Choosing moments to bound the energy of a C₁₃H₁₃ non-Kekulé triradical with one hexagon in the Hubbard model

The molecule is C₁₃H₁₃, with the SMILES [CH2]C=Cc1cccc(C=C([CH2])[CH2])c1. Its 13 carbons, numbered in that order, have one π orbital each, and the 13 bonds are 1–2–…–11, 4–13, 8–13 and 10–12. The Hamiltonian is H = −t Σ hᵢⱼ + U Σ nᵢ↑nᵢ↓, where hᵢⱼ = Σσ (c†ᵢσ cⱼσ + h.c.) hops along a bond. Here t = 1 and U = 6, so energies are in units of t.

E₀ is the lowest energy of this finite lattice model with 13 π electrons. Which of 11 families of constraints raise a lower bound on it most cheaply?

Bounds are rounded outwards (lower ones down, upper ones up), and in the table of candidates, shares between 1.5% and 2% are rounded down. Unless stated otherwise, gaps and percentages come from the printed numbers.

The Hückel levels are ±2.250, ±1.843, ±1.519, ±1.112, ±1 and 0 (three times), so 13 free electrons leave an open shell, with three in the three orbitals at 0, at a total of −15.45. With the interaction, the best determinant found, with Sᶻ = 3/2, gives E₀ ≤ −4.188, and a matrix-product state of bond dimension 200 gives E₀ ≤ −5.279. Their difference, 1.091, serves as the correlation energy.

A ground state chosen with total Sᶻ = ½ makes the matrix ⟨A†B⟩ positive semidefinite for A, B in any list of operators, and has ⟨A†(Σnᵢ − 13)⟩ = ⟨A†(Sᶻ − ½)⟩ = 0, so the least ⟨H⟩ under these conditions is a lower bound. The first list has 1, cᵢσ, nᵢ, nᵢ↑nᵢ↓, cᵢ↑cᵢ↓, the spins Sᵢ and their adjoints. Averaging over particle–hole conjugation and the symmetry (11↔12) leaves 559 unknown moments, and the bound is −15.447, which up to rounding is no better than dropping the interaction. No state has the optimal moments found. They make atom 10 empty, single and double with probabilities p₀ = 0.000, p₁ = 1.000 and p₂ = 0.000, for which Cauchy–Schwarz limits √(⟨h₉,₁₀⟩² + ⟨h₁₀,₁₁⟩² + ⟨h₁₀,₁₂⟩²) to √(8p₁)(√p₀ + √p₂) = 0.00, yet they have √(0.974² + 1.218² + 1.218²) = 1.98.

At atom 4 the equations of motion are
  [c₄↑, H] = −c₃↑ − c₅↑ − c₁₃↑ + 6n₄↓c₄↑,
  [n₄↓c₄↑, H] = 6n₄↓c₄↑ − (n₄↓c₃↑ − S⁻₄c₃↓ + c†₃↓c₄↑c₄↓) − (n₄↓c₅↑ − S⁻₄c₅↓ + c†₅↓c₄↑c₄↓) − (n₄↓c₁₃↑ − S⁻₄c₁₃↓ + c†₁₃↓c₄↑c₄↓).
They suggest some of these 11 candidates, each taken together with adjoints, spin-rotated images and i ↔ j:
- Hubbard operators: nᵢ↓cᵢ↑ on the 13 atoms
- hops: Σσ c†ᵢσ cⱼσ on the 13 bonds
- triplet pairs: cᵢ↑cⱼ↑ on the 13 bonds
- spin-dressed electrons: Sᶻᵢcⱼ↑ + S⁻ᵢcⱼ↓ on the 13 bonds
- charge-dressed electrons: nᵢcⱼ↑ on the 13 bonds
- spin twists: Sᵢ×Sⱼ on the 13 bonds
- distant spin dressings: Sᶻᵢcₖ↑ + S⁻ᵢcₖ↓ on the 16 pairs i, k two bonds apart
- distant charge dressings: nᵢcₖ↑ on the 16 pairs i, k two bonds apart
- two-site density matrices: ρ ⪰ 0 on the 13 bonds
- three-site density matrices: ρ ⪰ 0 on the 16 connected triples
- stationarity conditions: ⟨[H, A†B]⟩ = 0, true of any eigenstate, for A and B of the form cᵢ↑ or nᵢ↓cᵢ↑

Each round tries every candidate left. The table gives the share of the remaining gap that it closes, and in brackets the moments that it adds. Of those that close at least 2% and a third of the round's largest share, the best per added moment is kept. A row ends when its family is kept. We stop after five rounds. Figures for sets whose bounds aren't printed use unrounded values.

candidate | round 1 | round 2 | round 3 | round 4 | round 5
Hubbard operators | 86% (200) | 75% (164)
hops | 59% (400) | 43% (376) | 0% (376) | 0.1% (347) | 0.1% (347)
triplet pairs | 0% (279) | <0.1% (255) | 0% (255) | 0% (255) | 0% (255)
spin-dressed electrons | 0% (560) | 43% (524) | 57% (766)
charge-dressed electrons | 71% (531) | 48% (495) | 18% (737) | 3% (1167) | 5% (1167)
spin twists | 0% (270) | 30% (270) | 2% (270) | 25% (255)
distant spin dressings | 0% (708) | 22% (708) | 21% (957) | 49% (1604) | 32% (1575)
distant charge dressings | 1% (704) | 4% (704) | 1.7% (926) | 1.7% (1553) | 2% (1553)
two-site density matrices | 44% (36)
three-site density matrices | 83% (1337) | 69% (1301) | 30% (1257) | 41% (1067) | 21% (1008)
stationarity conditions | 0% (265) | 1% (253) | 1% (190) | 0.4% (190) | 1% (190)

round | added | moments | largest block | seconds for the kept set | E₀ ≥ | gap/correlation energy
1 | two-site density matrices | 595 | 24 | 1.4 | −10.959 | 521%
2 | Hubbard operators | 759 | 24 | 0.8 | −6.682 | 129%
3 | spin-dressed electrons | 1525 | 48 | 4.0 | −5.885 | 56%
4 | spin twists | 1780 | 48 | 5.0 | −5.731 | 41%
5 | three-site density matrices | 2788 | 48 | 15 | −5.635 | 33%

The spin-dressed electrons work together with the two-site density matrices: they raise the bound by under 0.001 in round 1, but by 2.425 in round 2. Once the Hubbard operators are in, the gain from three-site density matrices falls from 3.916 to 0.427. Leaving one family out of the final set multiplies its gap by 1.00 (two-site density matrices), 2.6 (Hubbard operators), 2.5 (spin-dressed electrons), 1.00 (spin twists) and 1.27 (three-site density matrices).

Here are some uncertified moments of the optima found, beside the symmetry-averaged trial state's. Some spin correlations are left out.

moment | round 1 | round 2 | round 5 | trial state
⟨n₁↑n₁↓⟩ | 0.059 | 0.034 | 0.036 | 0.036
⟨n₂↑n₂↓⟩ | 0.059 | 0.064 | 0.062 | 0.060
⟨n₃↑n₃↓⟩ | 0.059 | 0.056 | 0.058 | 0.053
⟨n₄↑n₄↓⟩ | 0.051 | 0.080 | 0.079 | 0.078
⟨n₅↑n₅↓⟩ | 0.057 | 0.058 | 0.062 | 0.060
⟨h₁₂⟩ | 1.259 | 0.970 | 0.864 | 0.920
⟨h₂₃⟩ | 1.287 | 0.887 | 0.818 | 0.707
⟨h₃₄⟩ | 1.125 | 0.806 | 0.730 | 0.669
⟨h₄₅⟩ | 1.197 | 0.823 | 0.754 | 0.712
⟨h₄,₁₃⟩ | 1.090 | 0.831 | 0.784 | 0.747
⟨S₁·S₂⟩ | – | – | −0.450 | −0.512
⟨S₂·S₃⟩ | – | – | −0.390 | −0.324
⟨S₃·S₄⟩ | – | – | −0.306 | −0.283
⟨S₄·S₅⟩ | – | – | −0.300 | −0.300

The mean occupations per one-electron orbital, each rounded on its own, are:

level | round 1 | round 2 | round 5 | trial state
−2.250 | 1.987 | 1.835 | 1.735 | 1.721
−1.843 | 1.983 | 1.767 | 1.683 | 1.656
−1.519 | 1.978 | 1.704 | 1.645 | 1.610
−1.112 | 1.985 | 1.586 | 1.581 | 1.524
−1.000 | 1.971 | 1.547 | 1.552 | 1.504
0.000 | 1.000 | 1.000 | 1.000 | 1.000
1.000 | 0.029 | 0.453 | 0.448 | 0.496
1.112 | 0.015 | 0.414 | 0.419 | 0.476
1.519 | 0.022 | 0.296 | 0.355 | 0.390
1.843 | 0.017 | 0.233 | 0.317 | 0.344
2.250 | 0.013 | 0.165 | 0.265 | 0.279

With the multipliers checked in interval arithmetic, the families kept give −5.635 ≤ E₀ ≤ −5.279. For other values of U, here is the bracket with the first list and Hubbard operators, and the share of it that one more family closes. Families that would need 1800 moments or more in the original model are left out.

U | 1 | 2 | 4 | 8 | 16
E₀ ≤ | −12.743 | −10.477 | −7.213 | −4.111 | −2.140
E₀ ≥ | −13.146 | −11.257 | −8.498 | −5.445 | −3.038
hops | 0% | 0% | 0% | 0% | 0.2%
triplet pairs | 0% | 0% | 0% | 0% | 0%
spin-dressed electrons | 67% | 63% | 57% | 57% | 60%
charge-dressed electrons | 11% | 15% | 18% | 17% | 14%
spin twists | 0% | 0% | 0% | 0% | 0%
distant spin dressings | 53% | 41% | 27% | 17% | 9%
distant charge dressings | 16% | 9% | 4% | 1% | 0.1%
two-site density matrices | <0.1% | <0.1% | <0.1% | <0.1% | 0.5%
stationarity conditions | <0.1% | 0.1% | 0.2% | 0.3% | 0.5%